Shooting with a truncated series for a quadratic-plus-sextic potential in three dimensions

(a) A particle in three dimensions has H = −∇² + V with V = 2r⁶ + r²/4 (ħ²/2m = 1). E₀ is its lowest energy with angular momentum ℓ = 1. Enclose E₀ with a few terms of a Taylor series.
(b) As in (a), with V = 2r⁶ + r²/2.
(c) As in (a), with V = 2r⁶ + 4r².

(a) Writing ψ = rYf(r), with Y a spherical harmonic, makes f a radial function in 5 dimensions, with ∇²f = f″ + 4f′/r and weight r⁴.

Solve (H − E)Pφ = 0 by a series P = Σcₙrⁿ with c₀ = 1, and cut it off, leaving (H − E)Pφ = Rφ. If P > 0 and R ≥ 0, Barta's inequality gives E₀ ≥ E. If R ≤ 0 up to a first zero of P, then Pφ cut off there is a trial state, and E₀ ≤ E.

With E = 9 and φ = e^(−2r²), n(n + 3)cₙ = (8n − 5)cₙ₋₂ − (63/4)cₙ₋₄ + 2cₙ₋₈. So c₂ = 11/10 and c₄ = (297/10 − 63/4)/28 = 279/560. Stopping there,
  P = 279r⁴/560 + 11r²/10 + 1 > 0
  R = 279r¹⁰/280 + 11r⁸/5 − 1871r⁶/320 + 459r⁴/112 = r⁴(r² − 1)²(279r²/280 + 459/112) + 53r⁸/560 + 433r⁶/320 ≥ 0
so E₀ ≥ 9.

With E = 12 and φ = e^(−3r²/2), n(n + 3)cₙ = (6n − 9)cₙ₋₂ − (35/4)cₙ₋₄ + 2cₙ₋₈. So c₂ = 3/10, c₄ = (9/2 − 35/4)/28 = −17/112 and c₆ = (−459/112 − 21/8)/54 = −251/2016. Stopping there,
  P(2) = 1 + 6/5 − 17/7 − 502/63 < 0
  −R = 251r¹²/1008 + 17r¹⁰/56 − 9731r⁸/5760 + 2053r⁶/1344 = r⁶(r² − 4/3)²(251r²/1008 + 91/108) + r¹⁰/8 + 13889r⁸/120960 + 3221r⁶/108864 ≥ 0 up to r = 2
so E₀ ≤ 12.

So 9.0 ≤ E₀ ≤ 12.0, a gap of 29% of the height above the bottom of the well. Numerically (uncertified) E₀ ≈ 10.28. On the same scale the lower bound misses it by 12%, and the upper by 17%.

(b) With E = 19/2 and φ = e^(−2r²), n(n + 3)cₙ = (8n − 11/2)cₙ₋₂ − (31/2)cₙ₋₄ + 2cₙ₋₈. So c₂ = (21/2)/10 = 21/20 and c₄ = (1113/40 − 31/2)/28 = 493/1120. Stopping there,
  P = 493r⁴/1120 + 21r²/20 + 1 > 0
  R = 493r¹⁰/560 + 21r⁸/10 − 10803r⁶/2240 + 5449r⁴/2240 = r⁴(r² − 1)²(493r²/560 + 521/280) + 2r⁴(r² − 1/2)² + 41r⁶/2240 + 23r⁴/320 ≥ 0
so E₀ ≥ 19/2 = 9.5.

With E = 12 and φ = e^(−5r²/4), n(n + 3)cₙ = (5n − 19/2)cₙ₋₂ − (23/4)cₙ₋₄ + 2cₙ₋₈. So c₂ = (1/2)/10 = 1/20 and c₄ = (21/40 − 23/4)/28 = −209/1120. Stopping there,
  P(2) = 1 + 1/5 − 209/70 < 0
  −R = 209r¹⁰/560 − r⁸/10 − 13767r⁶/4480 + 9213r⁴/2240 = (209/560)r⁶(r² − 2)² + (39/28)r⁴(r² − 5/3)² + 69r⁶/896 + 1639r⁴/6720 ≥ 0 up to r = 2
so E₀ ≤ 12.

With E = 11 and φ = e^(−2r²), n(n + 3)cₙ = (8n − 7)cₙ₋₂ − (31/2)cₙ₋₄ + 2cₙ₋₈. So c₂ = 9/10, c₄ = (45/2 − 31/2)/28 = 1/4, c₆ = (41/4 − 279/20)/54 = −37/540 and c₈ = (−703/180 − 31/8 + 2)/88 = −2081/31680. Stopping there,
  P(2) = 1 + 18/5 + 4 − 592/135 − 8324/495 < 0
  −R = 2081r¹⁴/15840 + 37r¹²/270 − 96191r¹⁰/63360 + 183731r⁸/95040 = (2081/15840)r¹⁰(r² − 2)² + (7871/11880)r⁸(r² − 3/2)² + r⁸(3823/8640 − 3551r²/63360) ≥ 0 up to r = 2
so E₀ ≤ 11.

So 9.50 ≤ E₀ ≤ 11.00, a gap of 14% of the height above the bottom of the well. Numerically (uncertified) E₀ ≈ 10.490. On the same scale the lower bound misses it by 9.4%, and the upper bounds 12.00 and 11.00 by 14% and 4.9%.

(c) With E = 12 and φ = e^(−2r²), n(n + 3)cₙ = (8n − 8)cₙ₋₂ − 12cₙ₋₄ + 2cₙ₋₈. So c₂ = 8/10 = 4/5 and c₄ = (96/5 − 12)/28 = 9/35. Stopping there,
  P = 9r⁴/35 + 4r²/5 + 1 > 0
  R = 18r¹⁰/35 + 8r⁸/5 − 38r⁶/35 + 24r⁴/35 = (361/840)r⁴(r² − 24/19)² + 18r¹⁰/35 + 983r⁸/840 ≥ 0
so E₀ ≥ 12.

With E = 27/2 and φ = e^(−7r²/4), n(n + 3)cₙ = (7n − 10)cₙ₋₂ − (33/4)cₙ₋₄ + 2cₙ₋₈. So c₂ = 4/10 = 2/5, c₄ = (36/5 − 33/4)/28 = −3/80 and c₆ = (−6/5 − 33/10)/54 = −1/12. Stopping there,
  P(2) = 1 + 8/5 − 3/5 − 16/3 < 0
  −R = r¹²/6 + 3r¹⁰/40 − 119r⁸/80 + 1463r⁶/960 = r⁶(r² − 3/2)²(r²/6 + 139/368) + (363/1840)r⁶(r² − 61/33)² ≥ 0 up to r = 2
so E₀ ≤ 27/2 = 13.5.

So 12.00 ≤ E₀ ≤ 13.50, a gap of 11% of the height above the bottom of the well. Numerically (uncertified) E₀ ≈ 13.265. On the same scale the lower bound misses it by 9.5%, and the upper by 1.8%.